Barta and Temple with polynomials for a linear-plus-quadratic potential in a ball

(a) A particle in the unit ball, with ψ = 0 on the boundary, has H = −∇² + V with V = 2r − 30r² (ħ²/2m = 1). E₀ is its lowest energy. Enclose E₀.
(b) As in (a), with V = 20r − 30r².

Bounds are rounded outwards (lower ones down, upper ones up), the second level without V is rounded down, and energy variances are rounded up. Gaps and percentages come from the rounded numbers as printed.

(a) The ground state has no node, so work among radial states. Here ∇²ψ = ψ″ + 2ψ′/r, with weight r².

If ψ > 0 inside, Barta's inequality gives E₀ ≥ inf U, where U = Hψ/ψ.

For ψ = (1 − r)(1 + r) = 1 − r², Hψ = 6 + 2r − 30r² − 2r³ + 30r⁴, and
  (1 − r)(1 + r)(U + 11/6) = 47/6 + 2r − 191r²/6 − 2r³ + 30r⁴ = (r − 3/4)²(187/24 + 43r + 30r²) + 8(r − 21/32)² + 1/192 ≥ 0
so E₀ ≥ −11/6 > −1.84.

For ψ = (1 − r)(1 + r + r²) = 1 − r³, Hψ = 14r − 30r² − 2r⁴ + 30r⁵, and
  (1 − r)(1 + r + r²)(U + 2/3) = 2/3 + 14r − 30r² − 2r³/3 − 2r⁴ + 30r⁵ = r(r − 2/3)²(110/3 + 38r + 30r²) + 2(r − 31/54)² + 11/1458 ≥ 0
so E₀ ≥ −2/3 > −0.67.

Without V the second level of this sector is 4π² > 39. As
  V + 28 = 28 + 2r − 30r² = (1 − r)(28 + 30r) ≥ 0
H's second level is E₁ ≥ 39 − 28 = 11 = ρ. If E₁ ≥ ρ, then (H − E₀)(H − ρ) ≥ 0, so a state of mean energy η < ρ and variance σ² gives Temple's bounds η − σ²/(ρ − η) ≤ E₀ ≤ η.

For ψ = 1 − r², (H − 2)ψ = 4 + 2r − 28r² − 2r³ + 30r⁴. Averaging over the normalized measure, ⟨rⁿ⟩ = 3/(n + 3). Then
  ‖ψ‖² = ⟨1 − 2r² + r⁴⟩ = 1 − 6/5 + 3/7 = 8/35
  (ψ, (H − 2)ψ) = ⟨4 + 2r − 32r² − 4r³ + 58r⁴ + 2r⁵ − 30r⁶⟩ = 4 + 3/2 − 96/5 − 2 + 174/7 + 3/4 − 10 = −13/140
  ‖(H − 2)ψ‖² = ⟨16 + 16r − 220r² − 128r³ + 1016r⁴ + 232r⁵ − 1676r⁶ − 120r⁷ + 900r⁸⟩ = 16 + 12 − 132 − 64 + 3048/7 + 87 − 1676/3 − 36 + 2700/11 = 1205/231
so η = 2 + (−13/140)/(8/35) = 51/32 and σ² = (1205/231)/(8/35) − (13/32)² < 22.7. Thus E₀ ≥ 51/32 − 22.7/(11 − 51/32) > −0.82.

So −0.67 ≤ E₀ ≤ 1.60, a gap of 21% of the kinetic energy (10.8). Numerically (uncertified) E₀ ≈ 1.464. On the same scale the lower bounds −1.84, −0.67 and −0.82 miss it by 31%, 20% and 21%, and the upper by 1.3%.

(b) For ψ = (1 − r)(1 + 3r/4) = 1 − r/4 − 3r²/4, Hψ = 1/(2r) + 9/2 + 20r − 35r² − 15r³/2 + 45r⁴/2, and
  r(1 − r)(4 + 3r)(U − 31/3) = 2 − 70r/3 + 271r²/3 − 109r³ − 30r⁴ + 90r⁵ = (r − 1/5)²[90r(r − 2/3)² + 126(r − 751/1260)² + 1643/50400] + (39/32)(r − 31/75)² ≥ 0
so E₀ ≥ 31/3 > 10.333.

As
  V + 10 = 10 + 20r − 30r² = (1 − r)(10 + 30r) ≥ 0
H's second level is E₁ ≥ 39 − 10 = 29 = ρ.

For ψ = 1 − 5r²/3 + 2r³/3, (H − 11)ψ = −1 + 12r − 35r²/3 − 122r³/3 + 190r⁴/3 − 20r⁵. Averaging over the normalized measure, ⟨rⁿ⟩ = 3/(n + 3). Then
  ‖ψ‖² = ⟨1 − 10r²/3 + 4r³/3 + 25r⁴/9 − 20r⁵/9 + 4r⁶/9⟩ = 1 − 2 + 2/3 + 25/21 − 5/6 + 4/27 = 65/378
  (ψ, (H − 11)ψ) = ⟨−1 + 12r − 10r² − 184r³/3 + 817r⁴/9 + 40r⁵ − 398r⁶/3 + 680r⁷/9 − 40r⁸/3⟩ = −1 + 9 − 6 − 92/3 + 817/21 + 15 − 398/9 + 68/3 − 40/11 = 32/693
  ‖(H − 11)ψ‖² = ⟨1 − 24r + 502r²/3 − 596r³/3 − 8699r⁴/9 + 22580r⁵/9 − 304r⁶ − 42160r⁷/9 + 50740r⁸/9 − 7600r⁹/3 + 400r¹⁰⟩ = 1 − 18 + 502/5 − 298/3 − 8699/21 + 5645/6 − 304/3 − 4216/3 + 50740/33 − 1900/3 + 1200/13 = 5459/10010
so η = 11 + (32/693)/(65/378) = 8057/715 and σ² = (5459/10010)/(65/378) − (192/715)² < 3.1. Thus E₀ ≥ 8057/715 − 3.1/(29 − 8057/715) > 11.093.

So 11.093 ≤ E₀ ≤ 11.269, a gap of 1.8% of the kinetic energy (10.0). Numerically (uncertified) E₀ ≈ 11.2547. On the same scale the lower bounds 10.333 and 11.093 miss it by 9.2% and 1.6%, and the upper by 0.14%.